How much charge puts CaH²⁰⁺'s 1sσ level at −200?

An electron in ℝ³ has H = −½Δ − λ(20/r_A + 1/r_B) in atomic units, with A and B fixed 0.05 apart. 1sσ is the lowest level with axial angular momentum 0. We enclose the coupling λ at which its energy is −200.

Bounds are rounded outwards (lower ones down, upper ones up), and the denominator ⟨P·WP⟩ is rounded down. Gaps come from the printed bounds.

Put ξ = (r_A+r_B)/0.05, η = (r_B−r_A)/0.05 and ψ = e^(−0.5ξ)P(ξ,η). Times 2r_Ar_B, the equation becomes LP = λWP, with W = 1.05ξ + 0.95η ≥ 0.1 and
LP = −(ξ²−1)(P_ξξ − P_ξ) − 2ξ(P_ξ − 0.5P) − (1−η²)(P_ηη − 0.25P) + 2ηP_η.
L is symmetric for the weight e^(−ξ), under which ξ and η are independent, with ⟨ξ⟩ = 2, ⟨ξ²⟩ = 5, ⟨η²⟩ = 1/3, ⟨η⁴⟩ = 1/5, ⟨η⁶⟩ = 1/7, ⟨η⁸⟩ = 1/9 and ⟨η¹⁰⟩ = 1/11.

λ is the lowest eigenvalue of this problem, and Temple's bound needs a floor ρ under the second. The values of 1/λ are the eigenvalues of the attraction relative to −½Δ + 200. For one charge Z they are (1/20)Z times 1 (once), 1/2, 1/3, …, from hydrogen's levels at m = 0. By Weyl's inequality, the sum's second is at most A's second plus B's first. So 1/λ₂ ≤ (1)(1/2) + (1/20)(1), and ρ = 20/11 will do. Adding the two top ones already gives λ ≥ 20/21.

L acts as
L(1) = 0.25 + ξ − 0.25η²,
L(η) = 2.25η + ξη − 0.25η³,
L(η²) = −2 + 6.25η² + ξη² − 0.25η⁴,
L(η³) = −6η + 12.25η³ + ξη³ − 0.25η⁵,
so P = 44 + 20η + 5η² + η³ has LP = 1 + 44ξ + 39η + 20ξη + 20.25η² + 5ξη² + 7.25η³ + ξη³ − 1.25η⁴ − 0.25η⁵ and WP = 46.2ξ + 41.8η + 21ξη + 19η² + 5.25ξη² + 4.75η³ + 1.05ξη³ + 0.95η⁴.
Then ⟨P·LP⟩/⟨P·WP⟩ ≈ 5106.403/5294.610, the mean, is between 0.96445 and 0.96446, so λ ≤ 0.96446. The residual f = LP − 0.96WP is
1 − 0.352ξ − 1.128η − 0.16ξη + 2.01η² − 0.04ξη² + 2.69η³ − 0.008ξη³ − 2.162η⁴ − 0.25η⁵.
Averaged over η, f² is about 1.742 − 0.9479ξ + 0.1427ξ², and its exact coefficients give ⟨f²⟩ ≤ 0.560. The variance is at most ⟨f²/W⟩/⟨P·WP⟩, and W ≥ 0.1 puts that under 0.560/(0.1×5294.610) ≤ 0.00106. Temple's bound, mean − variance/(ρ − mean), is λ ≥ 0.96445 − 0.00106/(20/11 − 0.96446) ≥ 0.9632.

Goerisch's device recovers what W ≥ 0.1 wastes: for any polynomial w, ⟨f²/W⟩ ≤ 2⟨fw⟩ − ⟨Ww²⟩ + ⟨(f−Ww)²⟩/0.1. From 5.60 at w = 0, the best w of degrees (0,1) in ξ and η gives 4.85 (λ ≥ 0.96337), (1,2) gives 2.62 (λ ≥ 0.96387), (1,4) gives 1.47 (λ ≥ 0.96412), (2,6) gives 0.845 (λ ≥ 0.96426) and (4,8) gives 0.534 (λ ≥ 0.96433).

At w = 0, dropping any term but the 44 from 44 + 20η + 5η² + η³ leaves only λ ≤ 1.03 without 20η, [0.765, 0.968] without 5η² and [0.9573, 0.9646] without η³.

Lehmann's method maximizes Temple's bound over all P of given degrees in ξ and η, still with ρ = 20/11. The small w has the same degrees as P, and the large w, which the gap refers to, one more in ξ and two more in η. Each row raises whichever degree turns out to help more.
degrees | λ ≥ (small w) | λ ≥ (large w) | λ ≤ | gap/λ | time
(0,0) | none | 0.688 | 1.032 | 36% | 2 ms
(0,1) | 0.845 | 0.949 | 0.968 | 2.0% | 3 ms
(0,2) | 0.96021 | 0.96377 | 0.96449 | 0.075% | 4 ms
(0,3) | 0.96377 | 0.96427 | 0.96445 | 0.019% | 6 ms
(1,3) | 0.964283 | 0.964384 | 0.964431 | 0.0049% | 20 ms
(2,3) | 0.964377 | 0.964412 | 0.964430 | 0.0019% | 40 ms
(3,3) | 0.9644018 | 0.9644209 | 0.9644289 | 0.00083% | 60 ms
(3,4) | 0.9644176 | 0.9644242 | 0.9644286 | 0.00046% | 0.1 s
(4,4) | 0.9644247 | 0.9644269 | 0.9644286 | 0.00018% | 0.2 s

By scaling, charges 20 and 1 at the distance 0.05λ have the energy (−200)/λ². By the virial theorem, distance times energy falls as they part, so CaH²⁰⁺ at 0.05 has 1sσ below (−200)/0.964429 ≤ −207.3.